A one-dimensional cluster ABCD with contact forces

The real line holds one particle A of mass 9, one particle B of mass 4, one particle C of mass 4 and one particle D of mass 9. H = Σpᵢ²/2mᵢ + Σgᵢⱼδ(xᵢ − xⱼ) over six pairs (ħ = 1), where g(AB) = −1, g(AC) = 1, g(AD) = −1, g(BC) = −2, g(BD) = −3 and g(CD) = −1. Is ABCD stable, and where is the bottom E of its spectrum?

Decimal bounds, including those on the margin of stability, are rounded outwards (lower ones down, upper ones up). Percentages come from the printed bounds.

A pair of reduced mass μ has the cusp exp(−κ|x|), with κ = −μg: κ(AB) = 1 × 36/13 = 36/13, κ(AC) = −1 × 36/13 = −36/13, κ(AD) = 1 × 9/2 = 9/2, κ(BC) = 2 × 2 = 4, κ(BD) = 3 × 36/13 = 108/13 and κ(CD) = 1 × 36/13 = 36/13. So AB is bound at −½ × 36/13 × 1 = −18/13, AD is bound at −½ × 9/2 × 1 = −9/4, BC is bound at −½ × 4 × 2 = −4, BD is bound at −½ × 108/13 × 3 = −162/13 and CD is bound at −½ × 36/13 × 1 = −18/13.

Hall–Post: the internal kinetic energy is the sum of the pairs' relative ones with weights (mᵢ + mⱼ)/26, and each weight divides that pair's energy. Dropping the AC repulsion leaves E ≥ −(18/13)/(1/2) − (9/4)/(9/13) − 4/(4/13) − (162/13)/(1/2) − (18/13)/(1/2) = −2429/52 ≥ −46.7116.

Barta: E is at least the least Hψ/ψ of any positive ψ. The product ψ of the six cusps cancels every δ, and decays in each gap at the rate a = Σκ of the pairs spanning it. With vᵢ = −∂ᵢ ln ψ/mᵢ, the twelve orderings up to reflection have
ordering | a | v | Hψ/ψ = −Σ½mv² | probability
ABCD | 9/2, 365/26, 405/26 | −1/2, −31/13, −5/13, 45/26 | −17761/676 | 0.0534
ABDC | 9/2, 365/26, 4 | −1/2, −31/13, 29/26, 1 | −1045/52 | 0.2080
ACBD | 9/2, 365/26, 405/26 | −1/2, −31/13, −5/13, 45/26 | −17761/676 | 0.0534
ACDB | 9/2, 365/26, 196/13 | −1/2, −31/13, −3/26, 49/13 | −27697/676 | 0.0552
ADBC | 9/2, 144/13, 4 | −1/2, −19/26, 23/13, 1 | −613/52 | 0.2636
ADCB | 9/2, 144/13, 196/13 | −1/2, −19/26, −1, 49/13 | −1765/52 | 0.0699
BACD | 196/13, 365/26, 405/26 | −49/13, 3/26, −5/13, 45/26 | −169/4 | 0.0159
BADC | 196/13, 365/26, 4 | −49/13, 3/26, 29/26, 1 | −24385/676 | 0.0621
BCAD | 196/13, 144/13, 405/26 | −49/13, 1, −1/2, 45/26 | −2341/52 | 0.0202
BDAC | 196/13, 365/26, 4 | −49/13, 3/26, 29/26, 1 | −24385/676 | 0.0621
CABD | 4, 365/26, 405/26 | −1, −29/26, −5/13, 45/26 | −14449/676 | 0.0601
CBAD | 4, 144/13, 405/26 | −1, −23/13, −1/2, 45/26 | −1189/52 | 0.0761
The least value, in BCAD, proves E ≥ −2341/52 ≥ −45.0193. The probabilities go as 1/Πa, and averaging with their unrounded values gives E ≤ −23.8141.

The v need not be a gradient. Squaring ∂ᵢ + mᵢvᵢ proves E ≥ −max Σ½mv² whenever the separation speeds of two neighbours, before and after their exchange, add up to at least −2g: 2 for AB, −2 for AC, 2 for AD, 4 for BC, 6 for BD and 2 for CD. The optimum rounds to this, with v reversed and negated in mirror images.
ordering | v | Σ½mv²
ABCD | −0.91, −2.22, 0.46, 1.68 | 26.70725
ABDC | −1.05, −2.07, 1.13, 1.91 | 26.5733
ACBD | −0.4, −2.22, −0.9, 1.79 | 26.61525
ACDB | −0.28, −1.9, −0.25, 3.06 | 26.58125
ADBC | −1.03, −0.87, 1.93, 2.35 | 26.6749
ADCB | −0.78, −0.59, −0.24, 3.34 | 26.73065
BACD | −3.06, 0.25, −0.39, 1.27 | 26.5707
BADC | −3.12, −0.1, 0.93, 1.27 | 26.63165
BCAD | −2.83, 0.89, −0.47, 1.34 | 26.67625
BDAC | −3.22, 0.08, 1.05, 0.67 | 26.62465
CABD | −1, −1.18, −0.74, 1.96 | 26.6482
CBAD | −1.95, −1.67, −0.11, 1.73 | 26.7053
In ADBC, for instance, AD has 0.16 + 1.84 = 2 with DABC, DB has 2.8 + 3.2 = 6 with ABDC and BC has 0.42 + 3.58 = 4 with ADCB. Hence E ≥ −26.73065.

For an upper bound, let the rate in a gap depend freely on the two groups that it separates: a = 6.8 for A–BCD, 13.6 for B–ACD, 6.3 for C–ABD, 15.8 for D–ABC, 15.4 for AB–CD, 14 for AC–BD and 13.3 for AD–BC.
ordering | probability, rounded to sum to 1 | v | Σ½mv² | contacts Σga
ABCD | 0.0614 | −34/45, −2.15, −0.1, 79/45 | 25.70 | −6.8 − 30.8 − 15.8 = −53.4
ABDC | 0.1540 | −34/45, −2.15, 91/90, 1.575 | 21.38 | −6.8 − 46.2 − 6.3 = −59.3
ACBD | 0.0676 | −34/45, −1.8, −0.45, 79/45 | 23.32 | 6.8 − 28 − 47.4 = −68.6
ACDB | 0.0785 | −34/45, −1.8, 2/45, 3.4 | 32.18 | 6.8 − 14 − 40.8 = −48
ADBC | 0.1783 | −34/45, −13/18, 1.75, 1.575 | 16.00 | −6.8 − 39.9 − 12.6 = −59.3
ADCB | 0.0826 | −34/45, −13/18, −0.075, 3.4 | 28.05 | −6.8 − 13.3 − 27.2 = −47.3
BACD | 0.0307 | −3.4, −0.2, −0.1, 79/45 | 37.19 | −13.6 + 15.4 − 15.8 = −14
BADC | 0.0770 | −3.4, −0.2, 91/90, 1.575 | 32.86 | −13.6 − 15.4 − 6.3 = −35.3
BCAD | 0.0356 | −3.4, 0.075, −5/18, 79/45 | 37.35 | −27.2 + 13.3 − 15.8 = −29.7
BDAC | 0.0847 | −3.4, −2/45, 77/90, 1.575 | 31.38 | −40.8 − 14 + 6.3 = −48.5
CABD | 0.0729 | −1.575, −77/90, −0.45, 79/45 | 22.53 | 6.3 − 14 − 47.4 = −55.1
CBAD | 0.0767 | −1.575, −1.75, −5/18, 79/45 | 25.30 | −12.6 − 13.3 − 15.8 = −41.7
The unrounded entries give E ≤ −25.4400, and sums of 3, 8 and 24 such functions give −25.6385, −25.7522 and −25.8081 (1.2 s).

Against E ≤ −25.8081, relative gaps are 81% for Hall–Post, 74% for Barta and 3.2% for the unrounded v, whose bound is −26.6421 (30 ms). Dropping the AC repulsion lowers that to −29.489. Uncertified, the optimum's multipliers (and the trial state) give probability 0.123 (0.159) to ADBC, 0.118 (0.141) to ABDC and 0.099 (0.093) to BDAC, the trial state's three likeliest orderings, while ⟨δ⟩ is 5.34 (5.06) for AB, 1.90 (2.65) for AC, 5.91 (5.97) for AD, 5.48 (5.22) for BC, 9.37 (9.23) for BD and 4.85 (5.03) for CD.

The same bound on the fragments gives thresholds of at least −21.9899 for A + BCD, at least −19.4541 for C + ABD, −162/13 for AC + BD, −25/4 for AD + BC, at least −5.0503 for D + ABC, at least −3.0312 for B + ACD and −36/13 for AB + CD. So ABCD is stable, by at least 3.8182, or about 15% of |E|.